Flux 0 or π in the Hubbard model on the diamond chain

Spin-½ electrons move on an infinite one-dimensional lattice with sites A, B and C in each cell. Each cell's bonds, with the far end's cell offset in brackets, are A–B, A–C, B–A(1), C–A(1). Coordination numbers are 4 for A, and 2 for B and C.

  H = −Σ_bonds t T_ij + Σ_sites U d_i,

with T_ij = Σ_σ (c†_iσ c_jσ + h.c.), n_i = n_i↑ + n_i↓ and d_i = n_i↑ n_i↓. Here t = 1 and U = 8. In a second model t has the opposite sign on A–B, in every cell. Which has the lower ground-state energy per site e, at n = 1/6, 1/3, 2/3, 5/6 and 1 electrons per site?

Bounds are rounded outwards (lower ones down, upper ones up). Gaps come from the printed numbers.

Only the product of signs around a ring matters. The mean diagonal element of the k-th power of the matrix −t_ij sums closed walks of k steps. For k = 2 to 6 it is 8/3, 0, 16, 0 and 320/3 in the first model, and 8/3, 0, 32/3, 0 and 128/3 in the second, so rings of four sites tell them apart.

Lower bounds come from Anderson's argument. In a symmetry-averaged state equivalent terms have equal means, so one cell of H − μ Σ n_i has the same mean as any cluster operator h with the same total coefficient for each type of term. That mean is at least the lowest level of h over all particle numbers. The equivalent sites are B ~ C. In the second model the symmetries may change signs of c, so within a type a hopping on a reversed bond counts with a minus sign. The coefficients are optimized on the sites A0 B0 C0 A1, and then on A0 B0 C0 A1 B1 C1 A2, there with T_ij and S_i·S_j allowed on further pairs (S_i the spin at i), in 2 s a point. Sites are named by position, so B1 is site B of cell 1. Upper bounds are from matrix-product states of bond dimension up to 56. The gap between the two is given relative to the energy that the upper bound gains over uncorrelated sites, filled at random so as to minimize just the on-site terms. These have energy 0.

For the first model at n = 2/3, with sites numbered from 1 as listed, the coefficients on four sites, at μ = 1.06, round to
  h = −4(T_12 + T_13 + T_24 + T_34)/4 + 8(d_1 + d_4)/2 + 16(d_2 + d_3)/2 − 1.06(n_1 + n_4)/2 − 2.12(n_2 + n_3)/2.
With 0, 1, 2, … electrons the lowest levels are about 0.00, −2.81, −4.928, −4.930, −4.87, −1.63, 2.58, 9.79, 17.64. The proved minimum gives e ≥ [−4.9304 + 1.06 × 2]/3 = −0.9368. A separate certificate, not shown, has less rounded coefficients, and its own minimum over all particle numbers gives −0.9365.

For the second, the coefficients on four sites, at μ = 0.05, round to
  h = T_12 − T_13 − T_24 − T_34 + 4 d_1 + 4 d_4 + 8 d_2 + 8 d_3 − 0.02 n_1 − 0.03 n_4 − 0.05 n_2 − 0.05 n_3.
The levels are about 0.00, −1.45, −2.904, −2.903, −2.30, 2.09, 6.90, 15.30, 23.70. The proved minimum gives e ≥ [−2.9036 + 0.05 × 2]/3 ≥ −0.9346. A separate certificate with less rounded coefficients gives −0.9342.

The table's other lower bounds, including all those on 7 sites, come from separate certificates that are not shown. Unless stated otherwise, what follows uses the better lower bound in each row.
n | model | lower bound, 4 sites | lower bound, 7 sites | upper bound | gap
1/6 | first | −0.4715 | −0.4566 | −0.4382 | 4.2%
1/6 | second | −0.3334 | −0.3334 | −0.3333 | 0.030%
1/3 | first | −0.8388 | −0.7812 | −0.7383 | 5.8%
1/3 | second | −0.6667 | −0.6667 | −0.6666 | 0.015%
2/3 | first | −0.9365 | −0.8543 | −0.8212 | 4.0%
2/3 | second | −0.9342 | −0.8770 | −0.8592 | 2.1%
5/6 | first | −0.7554 | −0.6708 | −0.6154 | 9.0%
5/6 | second | −0.8479 | −0.7256 | −0.6766 | 7.2%
1 | first | −0.5449 | −0.3882 | −0.3721 | 4.3%
1 | second | −0.6607 | −0.4087 | −0.3982 | 2.6%

The second energy minus the first lies, at
  n = 1/6: between −0.3334 + 0.4382 = 0.1048 and −0.3333 + 0.4566 = 0.1233, so the first model is lower.
  n = 1/3: between −0.6667 + 0.7383 = 0.0716 and −0.6666 + 0.7812 = 0.1146, so the first model is lower.
  n = 2/3: between −0.8770 + 0.8212 = −0.0558 and −0.8592 + 0.8543 = −0.0049, so the second model is lower.
  n = 5/6: between −0.7256 + 0.6154 = −0.1102 and −0.6766 + 0.6708 = −0.0058, so the second model is lower.
  n = 1: between −0.4087 + 0.3721 = −0.0366 and −0.3982 + 0.3882 = −0.01, so the second model is lower.
The 4-site bounds already decide n = 1/6 and 1/3. By continuity the two energies cross between n = 1/3 and 2/3.